A bulk donor with uniaxial chiral spin–orbit coupling, in a Zeeman field

In effective atomic units, H = ½p² + 1.5(σ_xp_x + σ_yp_y) + 0.2σ_zp_z − ½σ_z − 1/r, with Pauli matrices σ. Enclose E, the second level with J_z = L_z + σ_z/2 = 1/2, in the 3D continuum.

Bounds, including intermediate ones, are rounded outwards (lower ones down, upper ones up). Gaps and percentages come from the printed numbers.

Without the attraction, H₀ has the lowest band ½p² − √((1.5p_x)² + (1.5p_y)² + (0.2p_z − 0.5)²). At its minimum the spin makes an angle with the field whose cosine is 50/221, and the energy is E₀ = −1.5²/2 − 0.5²/4.42 ≈ −1.18156.

Giving 0.125p² to the attraction puts its second level in this sector, n = 2, at −0.125/0.25. Then the band of H₀ − 0.125p² starts at −1.5²/1.5 − 0.75·0.5²/4.42 ≥ −1.5425. Together, E ≥ −2.0425.

To prove E ≥ ε, show that H − ε has at most one negative eigenvalue. For a share t of the kinetic energy, write H − ε = [t(p² + λ²)/2 − 1/r] + W. The bracket is diagonal in the Sturmians, which are Coulomb functions with the common exponent λ and ⟨1/r⟩ = 1, here times i^ℓ. Its entries are tλn − 1, with n = radial nodes + ℓ + 1, so only the first few are negative. If W ≥ 0, then W ≥ WP(PWP)⁻¹PW for any projector P (Aronszajn), and with P on a few Sturmians that leaves a finite matrix.

Now P takes all Sturmians with n ≤ N. The upper bound is Rayleigh–Ritz's in the same shells, with its own λ, and both are checked in interval arithmetic.
N | functions | λ | t | lower | upper | gap/binding | seconds, given λ
2 | 4 | 1.9 | 0.21 | −1.85 | −0.62 | 5.5 | 0.01
3 | 9 | 1.9 | 0.16 | −1.68 | −1.05 | 2.8 | 0.01
5 | 25 | 1.9 | 0.114 | −1.54 | −1.29 | 1.1 | 0.01
7 | 49 | 1.5 | 0.117 | −1.459 | −1.369 | 0.40 | 0.02
10 | 100 | 1.5 | 0.1 | −1.416 | −1.3986 | 0.078 | 0.02
14 | 196 | 1.5 | 0.096 | −1.40520 | −1.40407 | 0.0051 | 0.05
20 | 400 | 1.5 | 0.096 | −1.4045339 | −1.4045202 | 6.1e-5 | 0.2
25 | 625 | 1.5 | 0.096 | −1.40452700 | −1.40452668 | 1.4e-6 | 0.5
With E₀ = −2089/1768, the binding energy obeys 0.22296559 ≤ E₀ − E ≤ 0.22296592, and relative gaps use its lower end. The earlier lower bound falls short of the best upper one by 286% (shared kinetic energy).

Keeping only the lowest angular momenta, at N = 14 and the same λ, with t searched afresh:
max ℓ | its weight in ψ at N = 25 (uncertified) | lower | upper
0 | 0.2608 | −2.13 | −0.62
1 | 0.2437 | −1.86 | −1.16
2 | 0.1790 | −1.68 | −1.28
3 | 0.1284 | −1.60 | −1.355
4 | 0.0765 | −1.53 | −1.377

The best Ritz function's moments (uncertified) are ⟨1/r⟩ ≈ 0.424, ⟨r⟩ ≈ 3.05, ⟨σ_xp_x + σ_yp_y⟩ ≈ −1.40, ⟨σ_zp_z⟩ ≈ −0.0468 and ⟨σ_z⟩ ≈ 0.272.

Other levels, bounded the same way:
sector | level | lower | upper | level − E ≥ | ≤
J_z = −1/2 | 1 | −1.95225 | −1.95222 | −0.54773 | −0.54769
J_z = 3/2 | 1 | −1.64659 | −1.64658 | −0.24207 | −0.24205
J_z = −3/2 | 1 | −1.60767 | −1.60766 | −0.20315 | −0.20313
J_z = 1/2 | 1 | −2.09506 | −2.09505 | −0.69054 | −0.69052

Varying the Zeeman field:
Zeeman field | E₀ | binding at least | at most
0 | −1.125 | 0.20920 | 0.20925
0.25 | −1007/884 | 0.21392 | 0.21396
0.5 | −2089/1768 | 0.22296 | 0.22297
1 | −2389/1768 | 0.25603 | 0.25604
2 | −3589/1768 | 0.30535 | 0.30536